Bounds on the width of the lowest band of a planar rotor in the potential cos φ + cos 2φ − 4 cos 3φ

A planar rotor has H = (n − g)² + V in units of its rotational constant, with V = cos φ + cos 2φ − 4 cos 3φ and n = −i d/dφ on functions of period 2π. A flux of g quanta threads its ring. V has local minima of −5.01 at φ ≈ ±2.07; a local minimum of −2.00 at φ = 0; a local maximum of 4.00 at φ = π; local maxima of 4.10 at φ ≈ ±0.972. Bound the width of the lowest band, Δ, which is the ground energy at g = ½ minus that at g = 0.

Bounds, including derived ones, are rounded outwards (lower ones down, upper ones up). The relative width of Δ's interval comes from the printed numbers.

Gauging g away makes ψ periodic at g = 0 and antiperiodic at g = ½. Let E₀ be the lowest periodic level, and E₊ and E₋ the lowest even and odd antiperiodic ones, so that Δ = min(E₊, E₋) − E₀. In z = cos φ, V = −16z³ + 2z² + 13z − 1. Each of these states has the sign of a known function G, so μₜ = ∫zᵗ Gψ dφ are moments of a positive measure (Handy and Bessis). Write (H − E)Gh = GR, with primes for d/dz. Then ∫GRψ = 0 for h = zᵗ is their recursion, and their Hankel minors are nonnegative.
For E₀, with G = 1 and μ₀ = 1:
  R = (z² − 1)h″ + zh′ + (−16z³ + 2z² + 13z − 1 − E)h
  −16μₜ₊₃ + 2μₜ₊₂ + 13μₜ₊₁ + [(t + 1)(t − 1) − E]μₜ − t(t − 1)μₜ₋₂ = 0
  μ₃ = (−1 − E + 13μ₁ + 2μ₂)/16
  μ₄ = (−1 − E + 13μ₁ − 8Eμ₁ + 106μ₂)/128
  μ₅ = (−181 − 53E + 689μ₁ − 8Eμ₁ + 402μ₂ − 64Eμ₂)/1024
  μ₂μ₄ − μ₃² = (−1 − 2E − E² + 26μ₁ + 26Eμ₁ + 2μ₂ + 2Eμ₂ − 169μ₁² − 26μ₁μ₂ − 16Eμ₁μ₂ + 208μ₂²)/256 ≥ 0
For E₊, with G = cos(φ/2) and μ₀ = 1:
  R = (z² − 1)h″ + (2z − 1)h′ + (−16z³ + 2z² + 13z − 0.75 − E)h
  −16μₜ₊₃ + 2μₜ₊₂ + 13μₜ₊₁ + [0.25(2t + 3)(2t − 1) − E]μₜ − tμₜ₋₁ − t(t − 1)μₜ₋₂ = 0
  μ₃ = (−3 − 4E + 52μ₁ + 8μ₂)/64
  μ₄ = (−35 − 4E + 92μ₁ − 32Eμ₁ + 424μ₂)/512
  μ₅ = (−703 − 212E + 2284μ₁ − 32Eμ₁ + 2184μ₂ − 256Eμ₂)/4096
  μ₂μ₄ − μ₃² = (−9 − 24E − 16E² + 312μ₁ + 416Eμ₁ − 232μ₂ + 32Eμ₂ − 2704μ₁² − 96μ₁μ₂ − 256Eμ₁μ₂ + 3328μ₂²)/4096 ≥ 0
For E₋, with G = sin(φ/2) and μ₀ = 1:
  R = (z² − 1)h″ + (2z + 1)h′ + (−16z³ + 2z² + 13z − 0.75 − E)h
  −16μₜ₊₃ + 2μₜ₊₂ + 13μₜ₊₁ + [0.25(2t + 3)(2t − 1) − E]μₜ + tμₜ₋₁ − t(t − 1)μₜ₋₂ = 0
  μ₃ = (−3 − 4E + 52μ₁ + 8μ₂)/64
  μ₄ = (29 − 4E + 92μ₁ − 32Eμ₁ + 424μ₂)/512
  μ₅ = (−639 − 212E + 3308μ₁ − 32Eμ₁ + 2184μ₂ − 256Eμ₂)/4096
  μ₂μ₄ − μ₃² = (−9 − 24E − 16E² + 312μ₁ + 416Eμ₁ + 280μ₂ + 32Eμ₂ − 2704μ₁² − 96μ₁μ₂ − 256Eμ₁μ₂ + 3328μ₂²)/4096 ≥ 0

An h with R > 0 contradicts this, and so excludes E. For G = 1 and E = −1.33,
  h = z⁷ − 30z⁶ + 20z⁵ + 69z⁴ − 86z³ − 10z² + 78z − 43.8
  h′ = 7z⁶ − 180z⁵ + 100z⁴ + 276z³ − 258z² − 20z + 78
  h″ = 42z⁵ − 900z⁴ + 400z³ + 828z² − 516z − 20
  R = −16z¹⁰ + 482z⁹ − 367z⁸ − 1404.67z⁷ + 684.1z⁶ + 1349.6z⁵ − 359.23z⁴ − 475.58z³ + 55.1z² + 50.34z + 5.546
R is positive for −1 < z < 1, with minimum 0.44 at z ≈ −0.176. Here h < 0, so the local energy E + R/h is below E, and E₀ < −1.33.
For G = sin(φ/2) and E = −1.5,
  h = z⁷ + 30z⁶ − 30z⁵ − 53z⁴ + 104z³ − 16z² − 78z + 65.6
  h′ = 7z⁶ + 180z⁵ − 150z⁴ − 212z³ + 312z² − 32z − 78
  h″ = 42z⁵ + 900z⁴ − 600z³ − 636z² + 624z − 32
  R = −16z¹⁰ − 478z⁹ + 553z⁸ + 1234.75z⁷ − 870.5z⁶ − 1009.5z⁵ + 418.25z⁴ + 300.4z³ − 42.8z² − 17.7z + 3.2
R is positive for −1 < z < 1, with minimum 0.13 at z ≈ −0.412. As h > 0 too, the local energy E + R/h exceeds E, and E₋ > −1.5 (Barta).
The table has the best bounds found as more moments are used, each with an exactly checked h. Diagonalization guides the search for E.

moments up to | E₀ | E₊ | E₋ | Δ | seconds
z⁴ | [−4.76, 4.08] | [−3.78, 4.38] | [−4.77, 4.29] | ≤ 9.05 | 0.1
z⁶ | [−2.39, 0.48] | [−2.28, 0.94] | [−2.28, −0.17] | ≤ 2.22 | 0.1
z⁸ | [−2.01, −0.76] | [−1.56, −0.76] | [−1.71, −1.22] | ≤ 0.79 | 0.1
z¹⁰ | [−1.52, −1.36] | [−1.128, −1.084] | [−1.477, −1.37] | ≤ 0.15 | 0.2
z¹² | [−1.4472, −1.4414] | [−1.112, −1.099] | [−1.4318, −1.4274] | [0.0096, 0.0198] | 0.2
z¹⁶ | [−1.444308, −1.444229] | [−1.106394, −1.106380] | [−1.429614, −1.429572] | [0.014615, 0.014736] | 0.3
z²⁰ | [−1.44426863, −1.44426842] | [−1.10638723, −1.10638714] | [−1.42959406, −1.42959401] | [0.01467436, 0.01467462] | 0.4

The last interval for Δ has a width of 1.8×10⁻⁵ times its midpoint. At g = ½ the ground state is odd about φ = 0 in this gauge, and the first excitation energy lies in [0.32320678, 0.32320692].

The same method gives Δ as the moment of inertia is scaled, with V and the unit of energy kept.

factor | Δ
0.5 | [0.136988, 0.137000]
1 | [0.01467436, 0.01467462]
2 | [0.0004146299, 0.0004146334]
3 | [0.000023596, 0.000023626]